Stability against breakup of p K⁺ p̄ μ⁻

Four point charges move in continuous three-dimensional space, with H = Σ pᵢ²/2mᵢ + Σᵢ<ⱼ qᵢqⱼ/rᵢⱼ and ħ = 1. Particles 1 to 4 are p, p̄, K⁺, μ⁻, with charges +1, −1, +1, −1 and masses 8.88, 8.88, 4.672, 1 in muon masses, so that energies are in muonic hartree. Only Coulomb forces act, and nothing decays. E is the bottom of the spectrum, at zero total momentum. Labels such as 12 name groups of particles. Is there a bound state, and by how much?

All bounds are rounded outwards (lower ones down, upper ones up). Percentages come from the printed numbers and, except the first trial function's, are rounded down.

By the HVZ theorem the continuum starts at the lowest breakup into two fragments. A trial energy proves binding only against lower bounds on those. A fragment with no attraction counts as 0, and a pair with attraction −g/r and ν = 1/mᵢ + 1/mⱼ has −g²/(2ν). Triples are bounded below by a verified local energy (Barta) or by their pairs. Upper bounds come from Gaussians or from their own breakups. Rounded outwards:
12 (p p̄): g = 1, ν = 1/8.88 + 1/8.88, energy −2.22
14 (p μ⁻): g = 1, ν = 1/8.88 + 1, energy [−0.449393, −0.449392]
23 (p̄ K⁺): g = 1, ν = 1/8.88 + 1/4.672, energy [−1.530673, −1.530672]
34 (K⁺ μ⁻): g = 1, ν = 1/4.672 + 1, energy [−0.411848, −0.411847]
123 (p p̄ K⁺): [−2.223640, −2.220000], not shown to be below its pair 12
124 (p p̄ μ⁻): [−2.223040, −2.220000], not shown to be below its pair 12
134 (p K⁺ μ⁻): [−0.473290, −0.471229], at least 4.8% below its pair 14
234 (p̄ K⁺ μ⁻): [−1.533640, −1.530672], not shown to be below its pair 23

The breakups are:
fragments | their charges | energy
12 + 34 | 0, 0 | [−2.631848, −2.631847]
124 + 3 | −1, +1 | [−2.223040, −2.220000]
123 + 4 | +1, −1 | [−2.223640, −2.220000]
14 + 23 | 0, 0 | [−1.980066, −1.980064]
234 + 1 | −1, +1 | [−1.533640, −1.530672]
134 + 2 | +1, −1 | [−0.473290, −0.471229]
13 + 24 | +2, −2 | 0
The lowest is 12 + 34.

A first trial function is exp(−Σ aᵢⱼrᵢⱼ²), with a₁₂ = 5.6, a₁₄ = 0.0024, a₂₃ = 0.018, a₃₄ = 0.19 and the rest zero. Its kinetic energy is (3/2)Σaν ≈ (3/2)(5.6 × 0.2252 + 0.0024 × 1.113 + 0.018 × 0.3267 + 0.19 × 1.214) ≈ 2.250. Each ⟨1/r⟩ is √(8/(πΩ)), where Ω is the pair's resistance in a network of conductances aᵢⱼ: Ω₁₂ = 0.1785, Ω₁₃ = 49.23, Ω₁₄ = 53.21, Ω₂₃ = 49.09, Ω₂₄ = 53.07, Ω₃₄ = 5.205. The potential energy is −3.777 + 0.2274 − 0.2188 − 0.2278 + 0.2191 − 0.6995 ≈ −4.477. The total, about −2.227, is 15% short of −2.631848.

Sums of such Gaussians, with every aᵢⱼ locally optimized as a random search adds terms, under a growing cap on their widths, give in ball arithmetic the upper bounds U. Margins are relative, and rounded down.
Gaussians | U | margin below −2.631848 | seconds
1 | −2.2310 | −15.3% | 0.07
3 | −2.5487 | −3.16% | 0.2
8 | −2.6239 | −0.302% | 0.9
20 | −2.631096 | −0.0286% | 2.1
60 | −2.631733 | −0.00437% | 4.3
200 | −2.631788 | −0.00228% | 17

The best U stays 5.9×10⁻⁵ above the fragments' upper bound, with ⟨r₁₄⟩ = 67 in the last trial state. So no binding is found, though these bounds don't exclude it. A separate splitting of H into triples gives E ≥ −2.7793, so the binding energy is at most 0.148.